A strict-correlation bound on the ground state of four electrons hopping on 10 sites of a square lattice

A finite lattice model has four spin-polarized electrons, at most one per site. The sites are A (1,0), B (2,0), C (0,1), D (2,1), E (0,2), F (1,2), G (2,2), H (0,3), J (1,3), K (2,3):

    A B
  C   D
  E F G
  H J K

The Coulomb pair energy 60/r is rounded to w = 60, 42, 30, 27, 21, 20, 19, 17 at squared distances r² = 1, 2, 4, 5, 8, 9, 10, 13. An attraction −w to K (−90 on the site itself) gives the rounded site energies v = A −19, B −20, C −21, D −30, E −27, F −42, G −60, H −30, J −60, K −90. With n_i counting the particles on site i, the Hamiltonian is Ĥ = T + Σ v_i n_i + W, where W is the total repulsion and T hops with amplitude −t = −15 along the bonds AB, BD, CE, DG, EF, EH, FG, FJ, GK, HJ, JK. E₀ is its lowest eigenvalue.

Bounds are rounded outwards (lower ones down, upper ones up). Gaps come from the printed numbers.

The pair energies are
   B  C  D  E  F  G  H  J  K
A 60 42 42 27 30 27 19 20 19
B    27 60 21 27 30 17 19 20
C       30 60 42 27 30 27 21
D          27 42 60 21 27 30
E             60 30 60 42 27
F                60 42 60 42
G                   27 42 60
H                      60 30
J                         60

Upper bounds. Without hopping, a best configuration (list of occupied sites) is AGHK, with repulsion 27 + 19 + 19 + 27 + 60 + 30 = 182 and site energy −199, so E₀ ≤ −17. A trial vector from diagonalizing 210 states gives E₀ ≤ −74.66, with ⟨n⟩ = A 0.39, B 0.54, C 0.17, D 0.20, E 0.35, F 0.14, G 0.57, H 0.46, J 0.32, K 0.85 (rounding makes them total 3.99). Gaps are relative to the 57.66 that hopping gains.

Lower bounds. For any potential u, Ĥ = (T + Σ (v_i + u_i) n_i) + (W − Σ u_i n_i). The first part describes free fermions, and is at least the sum of its lowest filled levels, which are rounded down here. The second is classical, and is at least its minimum over the 210 configurations.
1. Take u = 0. The filled levels sum to −103.80 − 70.08 − 66.81 − 44.92 = −285.61. The classical minimum is 145, at BCHK. So E₀ ≥ −140.61 (gap 114%).
2. Take u = −v, which leaves bare hopping. The filled levels sum to −38.07 − 24.73 − 17.70 − 10.09 = −90.59. The classical minimum is 182 − 199 = −17, at AGHK (tied with BCJK). So E₀ ≥ −107.59 (gap 57%).
3. Take the mean field of the trial occupations, Σ_{j≠i} w_ij ⟨n_j⟩, rounded and shifted: u = (9, 0, 21, 48, 28, 72, 40, 14, 55, 11). The filled levels sum to −85.85 − 35.00 − 34.33 − 23.97 = −179.15. The classical minimum is 228 − 196 = 32, at CDFJ. So E₀ ≥ −147.15 (gap 126%).
4. Maximize over u, which is Kohn–Sham theory with the strictly correlated functional, and round: u = (2, 0, 3, 21, 15, 40, 42, 7, 40, 44). The filled levels sum to −62.18 − 43.41 − 39.47 − 28.02 = −173.08. The classical minimum is 161 − 74 = 87, at ADHK (tied with 9 others). So E₀ ≥ −86.08 (gap 20%).

Before u is rounded, mixtures of the free ground states and of the classical minima share one density, A 0.32, B 0.54, C 0.27, D 0.26, E 0.38, F 0.16, G 0.45, H 0.48, J 0.39, K 0.76 (uncertified; rounding makes them total 4.01). The determinant of the filled levels is itself a trial state, with energy at most −70.0. The gap of 11.42 has two sources: the trial vector lies 3.10 above step 4's sum of levels and 8.32 above its classical minimum. Eight of the vector's likeliest configurations are
configuration | repulsion W | Σu | W − Σu above its minimum | probability
BGHK | 30 + 17 + 20 + 27 + 60 + 30 = 184 | 93 | 4 | 0.106
AGHK | 27 + 19 + 19 + 27 + 60 + 30 = 182 | 95 | 0 | 0.089
BEGK | 21 + 30 + 20 + 30 + 27 + 60 = 188 | 101 | 0 | 0.079
AEGK | 27 + 27 + 19 + 30 + 27 + 60 = 190 | 103 | 0 | 0.058
BFHK | 27 + 17 + 20 + 42 + 42 + 30 = 178 | 91 | 0 | 0.039
ADHK | 42 + 19 + 19 + 21 + 30 + 30 = 161 | 74 | 0 | 0.034
BEGJ | 21 + 30 + 19 + 30 + 42 + 42 = 184 | 97 | 0 | 0.033
BEJK | 21 + 19 + 20 + 42 + 27 + 60 = 189 | 99 | 3 | 0.030

Changing the hopping, with u optimized anew and each gap relative to that hopping's gain:
t | E₀ ≥, with u = 0 | E₀ ≥, best u | E₀ ≤ | gap
1 | −107.2 | −19.37 | −17.96 | 147%
3 | −108.3 | −26.09 | −22.49 | 66%
10 | −122.3 | −59.09 | −50.12 | 27%
15 | −140.7 | −86.08 | −74.66 | 20%
30 | −214.8 | −172.04 | −156.21 | 11%
100 | −623.8 | −588.00 | −568.49 | 3.5%